Choosing moments to bound the energy of 1-phenylbutadiene in the Pariser–Parr–Pople model

The molecule is C₁₀H₁₀, with the SMILES C=CC=Cc1ccccc1. Its 10 carbons, numbered in that order, have one π orbital each, and the 10 bonds are 1–2–…–10 and 5–10. The Hamiltonian is H = −t Σ hᵢⱼ + U Σ nᵢ↑nᵢ↓ + Σ Vᵢⱼ(nᵢ − 1)(nⱼ − 1), where hᵢⱼ = Σσ (c†ᵢσ cⱼσ + h.c.) hops along a bond. Here t = 2.4 eV and U = 8 eV. The geometry is idealized as flat, with bonds of 1.4 Å, regular rings, radial bonds from the rings and 120° angles in the chains; 1–2–3–4, 2–3–4–5 and 3–4–5–10 are trans. The last sum has each pair of atoms once. At r Å apart, Vᵢⱼ is the screened form U/(2√(1 + 0.6117r²)) rounded to 0.01 eV, which at the shortest distances gives 2.70 eV at 1.40 Å, 1.87 eV at 2.42 Å and 1.66 eV at 2.80 Å.

E₀ is the lowest energy of this finite lattice model with 10 π electrons. Which of 10 families of constraints raise a lower bound on it most cheaply?

Bounds are rounded outwards (lower ones down, upper ones up). Unless stated otherwise, gaps and percentages come from the printed numbers.

The Hückel levels are ±5.170, ±3.961, ±2.851, ±2.400 and ±1.137 eV, so 10 free electrons close a shell below a gap of 2.274 eV, at a total of −31.04 eV. With the interaction, the best determinant found, which breaks spin symmetry with |n↑ − n↓| up to 0.62, gives E₀ ≤ −17.638 eV, and a Lanczos vector of spin 0 over 63,504 determinants gives E₀ ≤ −19.746 eV. Their difference, 2.108 eV, serves as the correlation energy.

A ground state makes the matrix ⟨A†B⟩ positive semidefinite for A, B in any list of operators, and has ⟨A†(Σnᵢ − 10)⟩ = 0, so the least ⟨H⟩ under these conditions is a lower bound. The first list has 1, cᵢσ, nᵢ, nᵢ↑nᵢ↓, cᵢ↑cᵢ↓, the spins Sᵢ and their adjoints. Averaging over spin rotations and particle–hole conjugation leaves 215 unknown moments, and the bound is −31.038 eV, which up to rounding is no better than dropping the interaction. No state has the optimal moments found. They make atom 2 empty, single and double with probabilities p₀ = 0.000, p₁ = 1.000 and p₂ = 0.000, for which Cauchy–Schwarz limits √(⟨h₁₂⟩² + ⟨h₂₃⟩²) to √(8p₁)(√p₀ + √p₂) = 0.00, yet they have √(1.751² + 0.954²) = 1.99.

At atom 5 the equations of motion are
  [c₅↑, H] = −2.4c₄↑ − 2.4c₆↑ − 2.4c₁₀↑ + 8n₅↓c₅↑ + φc₅↑,
  [n₅↓c₅↑, H] = 8n₅↓c₅↑ + φn₅↓c₅↑ − 2.4(n₅↓c₄↑ − S⁻₅c₄↓ + c†₄↓c₅↑c₅↓) − 2.4(n₅↓c₆↑ − S⁻₅c₆↓ + c†₆↓c₅↑c₅↓) − 2.4(n₅↓c₁₀↑ − S⁻₅c₁₀↓ + c†₁₀↓c₅↑c₅↓),
where φ = 2.7(n₄ − 1) + 2.7(n₆ − 1) + 2.7(n₁₀ − 1) + 1.87(n₃ − 1) + … is the potential of the other atoms.
They suggest some of these 10 candidates, each taken together with adjoints, spin-rotated images and i ↔ j:
- Hubbard operators: nᵢ↓cᵢ↑ on the 10 atoms
- bond hops: c†ᵢσ cⱼσ′ on the 10 bonds
- bond pairs: cᵢσ cⱼσ′ on the 10 bonds
- spin-dressed electrons: Sᶻᵢcⱼ↑ + S⁻ᵢcⱼ↓ on the 10 bonds
- pair-dressed holes: c†ⱼ↓cᵢ↑cᵢ↓ on the 10 bonds
- exchange operators: Sᵢ·Sⱼ on the 10 bonds
- distant spin dressings: Sᶻᵢcₖ↑ + S⁻ᵢcₖ↓ on the 11 pairs i, k two bonds apart
- distant charge dressings: nᵢcₖ↑ on the 11 pairs i, k two bonds apart
- two-site density matrices: ρ ⪰ 0 on the 10 bonds
- stationarity conditions: ⟨[H, A†B]⟩ = 0, true of any eigenstate, for A and B of the form cᵢ↑ or nᵢ↓cᵢ↑

Each round tries every candidate left. The table gives the share of the remaining gap that it closes, and in brackets the moments that it adds. Of those that close at least 2% and a third of the round's largest share, the best per added moment is kept. A row ends when its family is kept. We stop after six rounds. Figures for sets whose bounds aren't printed use unrounded values.

candidate | round 1 | round 2 | round 3 | round 4 | round 5 | round 6
Hubbard operators | 82% (65) | 74% (55)
bond hops | 87% (249) | 82% (249) | 44% (249)
bond pairs | 47% (90) | 24% (90) | 0% (90) | 1% (68) | 5% (68) | 4% (68)
spin-dressed electrons | 0% (169) | 39% (159) | 38% (239) | 48% (228)
pair-dressed holes | 45% (148) | 22% (148) | 7% (228) | 22% (206) | 14% (364) | 20% (492)
exchange operators | 0% (125) | 0% (125) | 0% (125) | 0% (215) | <0.1% (193) | <0.1% (193)
distant spin dressings | 0% (192) | 13% (192) | 12% (280) | 25% (280) | 22% (434)
distant charge dressings | 0% (192) | 7% (192) | 18% (280) | 5% (280) | 11% (454) | 10% (694)
two-site density matrices | 31% (10)
stationarity conditions | 0% (90) | 0% (90) | 0% (90) | 0% (90) | 0% (90) | 0% (90)

round | added | moments | largest block | seconds for the kept set | E₀ ≥ | gap/correlation energy
1 | two-site density matrices | 225 | 11 | 0.2 | −27.541 | 370%
2 | Hubbard operators | 280 | 20 | 0.2 | −21.757 | 95%
3 | bond hops | 529 | 21 | 0.3 | −20.877 | 54%
4 | spin-dressed electrons | 757 | 40 | 0.5 | −20.339 | 28%
5 | distant spin dressings | 1191 | 62 | 1.5 | −20.209 | 22%
6 | pair-dressed holes | 1683 | 82 | 3.1 | −20.116 | 18%

The spin-dressed electrons work together with the two-site density matrices: they raise the bound by under 0.001 eV in round 1, but by 3.045 eV in round 2. Once the Hubbard operators are in, the gain from bond hops falls from 6.367 eV to 0.880 eV. Leaving one family out of the final set multiplies its gap by 1.01 (two-site density matrices), 1.94 (Hubbard operators), 2.8 (bond hops), 1.74 (spin-dressed electrons), 1.37 (distant spin dressings) and 1.25 (pair-dressed holes).

Here are some uncertified moments of the optima found, beside the trial state's. Spin correlations are left out where the energy needn't fix them yet.

moment | round 1 | round 2 | round 6 | trial state
⟨n₁↑n₁↓⟩ | 0.082 | 0.106 | 0.125 | 0.127
⟨n₂↑n₂↓⟩ | 0.082 | 0.149 | 0.154 | 0.156
⟨n₃↑n₃↓⟩ | 0.066 | 0.142 | 0.153 | 0.157
⟨n₄↑n₄↓⟩ | 0.066 | 0.134 | 0.150 | 0.153
⟨n₅↑n₅↓⟩ | 0.048 | 0.173 | 0.179 | 0.186
⟨h₁₂⟩ | 1.477 | 1.495 | 1.545 | 1.585
⟨h₂₃⟩ | 1.330 | 1.005 | 0.875 | 0.824
⟨h₃₄⟩ | 1.341 | 1.363 | 1.445 | 1.491
⟨h₄₅⟩ | 1.022 | 0.909 | 0.823 | 0.749
⟨h₅₆⟩ | 1.166 | 1.120 | 1.124 | 1.152
⟨S₁·S₂⟩ | – | – | −0.442 | −0.458
⟨S₂·S₃⟩ | – | – | −0.153 | −0.127
⟨S₃·S₄⟩ | – | – | −0.387 | −0.396
⟨S₄·S₅⟩ | – | – | −0.128 | −0.094

The mean occupations per one-electron orbital, each rounded on its own, are:

level | round 1 | round 2 | round 6 | trial state
−5.170 | 1.998 | 1.976 | 1.953 | 1.955
−3.961 | 1.985 | 1.954 | 1.931 | 1.931
−2.851 | 1.983 | 1.920 | 1.909 | 1.907
−2.400 | 2.000 | 1.894 | 1.896 | 1.908
−1.137 | 1.971 | 1.700 | 1.785 | 1.812
1.137 | 0.029 | 0.300 | 0.215 | 0.188
2.400 | 0.000 | 0.106 | 0.104 | 0.092
2.851 | 0.017 | 0.080 | 0.091 | 0.093
3.961 | 0.015 | 0.046 | 0.069 | 0.069
5.170 | 0.002 | 0.025 | 0.047 | 0.045

With the multipliers checked in interval arithmetic, the families kept give −20.116 ≤ E₀ ≤ −19.746 eV. For the plain Hubbard model on the same graph, in units of t, here is the bracket with the first list and Hubbard operators, and the share of it that one more family closes.

model | Hubbard, U = 1t | Hubbard, U = 2t | Hubbard, U = 4t
E₀ ≤ | −10.620 | −8.688 | −5.920
E₀ ≥ | −10.737 | −9.063 | −6.757
bond hops | 0% | 3% | 4%
bond pairs | 0% | 0% | 0%
spin-dressed electrons | 55% | 56% | 54%
pair-dressed holes | 13% | 11% | 8%
exchange operators | 0% | 0% | 0%
distant spin dressings | 32% | 30% | 24%
distant charge dressings | 13% | 9% | 4%
two-site density matrices | 0% | 0% | 0%
stationarity conditions | 0% | 0% | 0%